22 particles with the Yukawa repulsion exp(−5r)/r in a periodic 3D cell

22 identical classical particles lie in a periodic cell of volume 22, which is a 1 : 1 : 2 box. They and their images interact by v(r) = exp(−5r)/r. Enclose e₀, the least value of the energy per particle e.

Bounds are rounded outwards (lower ones down, upper ones up). Gaps come from the printed bounds.

The edges are 2.224, 2.224, 4.448, and the wave exp(2πik·x) with indices (n₁ n₂ n₃) has k² = q/19.784, where q = 4n₁² + 4n₂² + n₃². Take Ewald's split v = s + w with s = ∫ exp(−τr²) exp(−6.25/τ) dτ/√(πτ) over τ > π, and let a hat denote the Fourier transform. Then e = b + ½ Σ s(r) + ½ Σ m ŵ(k). The first sum is over a particle's partners and images, averaged over particles, and the second over k ≠ 0, with m = |Σ exp(2πik·x)|²/484. The constant is b = [ŵ(0) − w(0)]/2 = 0.0127881. Both sums are nonnegative, so e₀ ≥ 0.01278.

A Bravais lattice fits if its reciprocal basis has integer indices with determinant ±22. The best found are:
basis | q | first three r (partners) | ½ Σ s | ½ Σ m ŵ | e, at most
(2 −1 1) (1 −1 −4) (1 2 1) | 21, 24, 21 | 1.06 (6), 1.161 (4), 1.341 (2) | 0.005865 | 0.002932 | 0.021586
(1 0 4) (1 −2 0) (2 0 −3) | 20, 20, 25 | 0.99 (2), 1.055 (2), 1.112 (2) | 0.00646 | 0.00313 | 0.02238
(1 0 4) (1 −2 −1) (1 2 −2) | 20, 21, 24 | 1.016 (2), 1.036 (2), 1.089 (2) | 0.00648 | 0.00314 | 0.02241
(1 0 4) (1 −2 1) (2 0 −3) | 20, 21, 25 | 0.954 (2), 1.112 (2), 1.13 (2) | 0.006721 | 0.003122 | 0.02264
The best of 304 numerical descents is lower by 9.8×10⁻⁵. A particle's nearest partners average 0.73 at 1.00–1.01, 3.82 at 1.04–1.08, 3.27 at 1.10–1.14, 0.36 at 1.16, 1.45 at 1.17–1.19 and 0.36 at 1.21, and its verified energy gives e₀ ≤ 0.021488.

Following Delsarte and Yudin, move a function g(x) = Σ g_k cos(2πk·x)/22 from the first sum to the second. Both stay nonnegative if g lies below s summed over images and g_k ≥ −ŵ(k), and the bound rises by [g₀ − g(0)]/2. Linear programs find g, and Taylor bounds on boxes prove the inequality. Gaps are relative to the 0.00870 between b and the upper bound. Unused waves have g_k = 0, so their ½ Σ m ŵ is dropped, which is listed for the best trial on the same scale. The relaxed (dual) optimum can give an unused wave an impossible m ≤ −0.002, and the first with k² < 5.5 is named.
q up to | waves | lower bound | gap | dropped | violated | seconds
5 | 16 | 0.01360 | 91% | 33% | m(1 0 2) = −0.45 | 0.3
13 | 54 | 0.01701 | 51% | 33% | m(1 1 3) = −0.19 | 0.3
24 | 140 | 0.01868 | 32% | 6.0% | m(2 0 4) = −0.073 | 0.5
48 | 352 | 0.02044 | 12% | under 0.1% | m(0 0 7) = −0.074 | 0.98
72 | 660 | 0.020586 | 10% | under 0.1% | m(4 0 3) = −0.17 | 3.3
96 | 966 | 0.020618 | 10% | under 0.1% | m(2 1 9) = −0.026 | 3.8
So 0.020618 ≤ e₀ ≤ 0.021488.

Some waves of the best certificate, with m averaged over those related by symmetry (uncertified; 0 means zero within the solvers' tolerance):
indices | number | q | k | ŵ | ŵ + g_k | m, relaxed | m, trial
(0 0 1) | 2 | 1 | 0.225 | 0.0543 | 0.0767 | 0 | 0
(0 0 2) | 2 | 4 | 0.450 | 0.0276 | 0.0397 | 0 | 3×10⁻⁶
(1 0 0) | 4 | 4 | 0.450 | 0.0276 | 0.0391 | 0 | 2×10⁻⁵
(1 1 2) | 8 | 12 | 0.779 | 0.00522 | 0.00567 | 0 | 0.0001
(1 0 3) | 8 | 13 | 0.811 | 0.00428 | 0.00453 | 0 | 0.00047
(0 0 4) | 2 | 16 | 0.899 | 0.00238 | 0.00149 | 0 | 0.0041
(2 0 0) | 4 | 16 | 0.899 | 0.00238 | 0.00144 | 0 | 0.0027
(1 1 3) | 8 | 17 | 0.927 | 0.00196 | 0.00131 | 0 | 0.00062
(2 0 1) | 8 | 17 | 0.927 | 0.00196 | 0.000980 | 0 | 0.0038
(1 0 4) | 8 | 20 | 1.005 | 0.00111 | 0.00033 | 0 | 0.00034
(2 0 2) | 8 | 20 | 1.005 | 0.00111 | 2.1×10⁻⁶ | 0 | 0.0085
(2 1 0) | 8 | 20 | 1.005 | 0.00111 | 7.1×10⁻⁶ | 0 | 0.00039
(2 1 1) | 16 | 21 | 1.030 | 0.000915 | 0 | 0.061 | 0.091
(1 1 4) | 8 | 24 | 1.101 | 0.000522 | 0 | 0.032 | 0.25
(2 1 2) | 16 | 24 | 1.101 | 0.000522 | 0 | 0.22 | 0.25
(0 0 5) | 2 | 25 | 1.124 | 0.000433 | 0 | 0.39 | 0
(2 0 3) | 8 | 25 | 1.124 | 0.000433 | 0 | 0.37 | 0.15
(1 0 5) | 8 | 29 | 1.211 | 0.000207 | 0 | 0.16 | 0.16
(2 1 3) | 16 | 29 | 1.211 | 0.000207 | 0 | 0.075 | 0.019
(2 0 4) | 8 | 32 | 1.272 | 0.000120 | 0 | 0.046 | 0.043
(3 1 3) | 16 | 49 | 1.574 | 5.85×10⁻⁶ | 0.00010 | 0 | 0.055
Over all waves, and from unrounded values, the trial's ½ Σ (ŵ + g_k) m is 35% of the gap, with 5% from (3 1 3), and its pairs' s − g is the rest.

The infinite fcc crystal has e = 0.020628. That lies within the enclosure, so no frustration is proved.